OH⁸⁺ at a bond length of 0.6: a lower bound from the local energy, built term by term

An electron moves around two fixed nuclei on the z axis: A, of charge 8, at z = −0.3, and B, of charge 1, at z = 0.3. Its distances are a from A and b from B. E is the ground-state energy. In atomic units, without the constant Coulomb energy between A and B,
  H = −∇²/2 + V, with V = −8/a − 1/b.
A large variational calculation gives E ≈ −33.6710 (computed), and the continuum starts at 0. The task is to prove a lower bound without a basis set.

The configurations are |a − b| ≤ 0.6 ≤ a + b. Let c = (a² + b² − 0.36)/(2ab), the cosine of the angle between the directions to A and B. The lowest state is unique and has no nodes, so it is a function of a and b. With Δ = ∇²,
  |∇a|² = 1, |∇b|² = 1, ∇a·∇b = c, Δa = 2/a, Δb = 2/b.

The local energy of φ = exp(−S) is
  W = Hφ/φ = V + ΔS/2 − |∇S|²/2.
For any state ψ of this form, integration by parts gives ⟨ψ|H − W|ψ⟩ = ∫|∇ψ − ψ∇φ/φ|²/2 ≥ 0, so E ≥ inf W (Barta's inequality). Here S must be finite inside the region. It may have cusps, but no kink across a surface, which would add a delta function to W. W is concave in the coefficients of S, so optimizing them is a convex problem with one constraint for each configuration, and only a few constraints are active. Adding a multiple of f to S changes W at the rate Δf/2 − ∇S·∇f. It can raise the best bound by at most its coefficient times the sum of these rates, weighted by the active constraints' Lagrange multipliers. Limits are for ε → 0⁺. Where W diverges, the constraint is that its leading coefficient is not negative, and the rates are those of that coefficient. The rates use the printed coefficients. Multipliers and optimized values are only computed. The multipliers add up to 1, apart from those where W diverges, and negligible ones are left out. “Proved” means that W ≥ the bound, with its denominators cleared, was verified rigorously for all configurations by Bernstein subdivision. Proved bounds are rounded down, and the gaps and their percentages come from the bounds and E as printed.

Start with S = αa + βb, for which
  W = (α − 8)/a + (β − 1)/b − α²/2 − β²/2 − αβc.
With β = 1 and α = 8, E ≥ −40.5 is proved, which leaves a gap of 6.8 to the computed E.
At the optimum, the active constraints are:
  (1) a = 0.2, b = 0.8 (on the axis, on the side of A): W = −α²/2 − αβ − β²/2 + 5α + 5β/4 − 165/4, multiplier 1
  (2) a = 0.6 + ε, b = ε (at B): εW → β − 1, multiplier 7.8
  (3) a = ε, b = 0.6 + ε (at A): εW → α − 8, multiplier 4
Constraint (1) lies on a = b − 0.6, where
  W = (β − 1)/b − (α + β)²/2 + 5(α − 8)/(5b − 3).

Each new term comes from a scan of simple ones, with constants sized from the variational wave function. Every candidate in turn is added, with all the coefficients roughly optimized, and one is picked by how much of the gap it closes, with a penalty for a long Δf. The other candidates shown are sampled afterwards, favouring those that gain, but leaving out any that beat it or nearly tie. Pairs of the candidates shown are tried too, though some may be skipped. A pair is kept only if it looks clearly better than those tried that include the term picked and have no tiny coefficient. The search also tries dropping a term that it added earlier, or changing any constant in it. These tries are reported only when they are adopted.

Round 1. About 30 candidates are tried for a term γf, including these:
  f = ln(0.5 + (a − b)²), Δf = 4(a − b)/(a(0.5 + (a − b)²)) − 4(a − b)/(b(0.5 + (a − b)²)) + 4(1 − c)/(0.5 + (a − b)²) + 8(a − b)²(c − 1)/(0.5 + (a − b)²)².
  f = a²/(0.2 + a), Δf = 6/(0.2 + a) − 6a/(0.2 + a)² + 2a²/(0.2 + a)³.
  f = ln(0.9 − a + b), Δf = −2/(a(0.9 − a + b)) + 2/(b(0.9 − a + b)) + 2(c − 1)/(0.9 − a + b)².
  f = b²/(0.5 + b), Δf = 6/(0.5 + b) − 6b/(0.5 + b)² + 2b²/(0.5 + b)³.
  f = ln(0.3 + a + b), Δf = 2/(a(0.3 + a + b)) + 2/(b(0.3 + a + b)) − 2(1 + c)/(0.3 + a + b)².
One more from the sample is left out, because its weighted sum of rates is unreliable.
With all the coefficients optimized again:
  f | rates at (1), (2), (3) | weighted sum | best γ | bound
  ln(0.5 + (a − b)²) | −5.2, −1.4, −1.4 | −22 | −0.33 | −33.9
  a²/(0.2 + a) | −2.4, 0, 0 | −2.4 | no gain (meaning under about 1% of what is left to gain)
  ln(0.9 − a + b) | −2.5, 3.3, −0.67 | 21 | 0.37 | −33.8
  b²/(0.5 + b) | −6.5, 0, 0 | −6.5 | no gain
  ln(0.3 + a + b) | −10, 1.1, 1.1 | 3.0 | no gain
Keep ln(0.9 − a + b), so that S = αa + βb + γ ln(0.9 − a + b).
With γ = 0.37, β = −0.2 and α = 8.26, E ≥ −33.789 is proved, which leaves a gap of 0.12.
At the optimum, the active constraints are:
  (1) a = 0.123, b = 0.613 (on the side of A): multiplier 0.98
  (2) a = 0.65, b = 0.09 (on the side of B): multiplier 0.02

Round 2. About 25 candidates are tried for a term δf, including these:
  f = ln(0.3 + a + b).
  f = ln(1.1 + a − b), Δf = 2/(a(1.1 + a − b)) − 2/(b(1.1 + a − b)) + 2(c − 1)/(1.1 + a − b)².
  f = a/(a + b), Δf = 2/(a(a + b)) − 2(2 + c)/(a + b)² − 2a/(b(a + b)²) + 4a(1 + c)/(a + b)³.
  f = a², Δf = 6. It makes ε²W → −2δ² at a = 1/ε + 0.6, b = 1/ε, so δ = 0.
With all the coefficients optimized again:
  f | rates at (1), (2) | weighted sum | best δ | bound
  ln(0.3 + a + b) | −1.1, −1.7 | −1.1 | −0.057 | −33.723
  ln(1.1 + a − b) | −1.8, −7.4 | −1.9 | −0.020 | −33.755
  a/(a + b) | −1.3, −5.8 | −1.4 | −0.026 | −33.756
Keep ln(0.3 + a + b), so that S = αa + βb + γ ln(0.9 − a + b) + δ ln(0.3 + a + b).
With δ = −0.057, γ = 0.366, β = −0.135 and α = 8.313, E ≥ −33.725 is proved, which leaves a gap of 0.054.
At the optimum, the active constraints are:
  (1) a = 0.176, b = 0.666 (on the side of A): multiplier 0.77
  (2) a = 0.055, b = 0.545 (between A and B, on the side of A): multiplier 0.2
  (3) a = 0.7, b = 0.14 (on the side of B): multiplier 0.03
Constraint (2) lies on a = 0.3 + 0.5ℓ, b = 0.3 − 0.5ℓ for some ℓ, where
  W = 10(9α + 10δ − 72)/(9(3 + 5ℓ)) − 100γ/((3 + 5ℓ)(9 − 10ℓ)) + 10(9β + 10δ − 9)/(9(3 − 5ℓ)) + 100γ/((3 − 5ℓ)(9 − 10ℓ)) − 200γ/(9 − 10ℓ)² − (α − β − 20γ/(9 − 10ℓ))²/2.

Round 3. Try other constants in the term ln(0.9 − a + b), written as ln(0.6 + k − a + b):
  k = 0.05: −33.685
  k = 0.1: −33.688
  k = 1: −33.894
  k = 2: −34.001
Keep k = 0.05, so that S = αa + βb + γ ln(0.65 − a + b) + δ ln(0.3 + a + b).
With δ = −0.058, γ = 0.185, β = −0.0396 and α = 8.2135, E ≥ −33.6849 is proved, which leaves a gap of 0.014.
At the optimum, the active constraints are:
  (1) a = 0.175, b = 0.668 (on the side of A): multiplier 0.787
  (2) a = 0.055, b = 0.545 (between A and B, on the side of A): multiplier 0.19
  (3) a = 0.5, b = 0.1 (between A and B, on the side of B): multiplier 0.02
  (4) a = 0.6, b = 0.2 (on the side of B): multiplier 0.003

Round 4. About 25 candidates are tried for a term ηf, including these:
  f = b²/(2 + b), Δf = 6/(2 + b) − 6b/(2 + b)² + 2b²/(2 + b)³.
  f = ln(0.2 + (a − b)²), Δf = 4(a − b)/(a(0.2 + (a − b)²)) − 4(a − b)/(b(0.2 + (a − b)²)) + 4(1 − c)/(0.2 + (a − b)²) + 8(a − b)²(c − 1)/(0.2 + (a − b)²)².
  f = a²/(0.5 + a), Δf = 6/(0.5 + a) − 6a/(0.5 + a)² + 2a²/(0.5 + a)³.
  f = ln(1.1 + a − b).
With all the coefficients optimized again:
  f | rates at (1), (2), (3), (4) | weighted sum | best η | bound
  b²/(2 + b) | −0.92, 4.0, 2.0, 0.92 | 0.079 | 0.013 | −33.6844
  ln(0.2 + (a − b)²) | −0.78, −1.9, −47, −19 | −2.0 | −0.0040 | −33.6777
  a²/(0.5 + a) | −0.24, 3.4, −3.3, −4.5 | 0.38 | 0.0030 | −33.6842
  ln(1.1 + a − b) | −0.94, −4.6, −15, −6.4 | −1.9 | −0.0042 | −33.6785
Keep ln(0.2 + (a − b)²), so that S = αa + βb + γ ln(0.65 − a + b) + δ ln(0.3 + a + b) + η ln(0.2 + (a − b)²).
With η = −0.004, δ = −0.058, γ = 0.176, β = −0.02386 and α = 8.1967, E ≥ −33.6779 is proved, which leaves a gap of 0.0069.
At the optimum, the active constraints are:
  (1) a = 0.12, b = 0.72 (on the axis, on the side of A): multiplier 0.4395
  (2) a = 0.095, b = 0.505 (between A and B, on the side of A): multiplier 0.31
  (3) a = 0.218, b = 0.627 (on the side of A): multiplier 0.23
  (4) a = 0.64, b = 0.21 (on the side of B): multiplier 0.02
  (5) a = 0.515, b = 0.085 (between A and B, on the side of B): multiplier 0.0005

Round 5. About 20 candidates are tried for a term ζf, including these:
  f = 1/(a + b), Δf = −18/(25ab(a + b)³).
  f = (a − b)²/(0.05 + (a − b)²), Δf = 8(9 − 615a² + 1230ab − 615b² + 500a⁴ − 2000a³b + 3000a²b² − 2000ab³ + 500b⁴)/(5ab(1 + 20a² − 40ab + 20b²)³).
  f = ln(0.05 + (a − b)²), Δf = 4(a − b)/(a(0.05 + (a − b)²)) − 4(a − b)/(b(0.05 + (a − b)²)) + 4(1 − c)/(0.05 + (a − b)²) + 8(a − b)²(c − 1)/(0.05 + (a − b)²)².
  f = b/(0.5 + a), Δf = 2/(b(0.5 + a)) − 2b/(a(0.5 + a)²) − 2c/(0.5 + a)² + 2b/(0.5 + a)³.
  f = b/(0.2 + a), Δf = 2/(b(0.2 + a)) − 2b/(a(0.2 + a)²) − 2c/(0.2 + a)² + 2b/(0.2 + a)³.
With all the coefficients optimized again:
  f | rates at (1), (2), (3), (4), (5) | weighted sum | best ζ | bound
  1/(a + b) | 16, −35, 10, 11, −38 | −1.3 | −0.0023 | −33.6751
  (a − b)²/(0.05 + (a − b)²) | −2.5, −2.5, −0.87, −8.4, −26 | −2.3 | −0.00066 | −33.6762
  ln(0.05 + (a − b)²) | −20, 17, 6.2, −31, −94 | −2.8 | −0.00066 | −33.6763
  b/(0.5 + a) | −11, 18, 4.1, 2.1, 20 | 1.7 | no gain
  b/(0.2 + a) | −11, 49, 17, 3.4, 29 | 14 | no gain
Keep 1/(a + b), so that S = αa + βb + γ ln(0.65 − a + b) + δ ln(0.3 + a + b) + η ln(0.2 + (a − b)²) + ζ/(a + b).
With ζ = −0.0023, η = −0.004, δ = −0.0713, γ = 0.176, β = −0.01514 and α = 8.20513, E ≥ −33.6754 is proved, which leaves a gap of 0.0044.

In all, S = 8.20513a − 0.01514b + 0.176 ln(0.65 − a + b) − 0.0713 ln(0.3 + a + b) − 0.004 ln(0.2 + (a − b)²) − 0.0023/(a + b)
gives E ≥ −33.6754. The gap is 0.064% of the first one, and 0.013% of the binding energy. Optimized, all the terms give −33.6751, and leaving out one that was added earlier would give:
  without ln(0.65 − a + b): −34.21
  without ln(0.3 + a + b): −33.6904
  without ln(0.2 + (a − b)²): −33.6821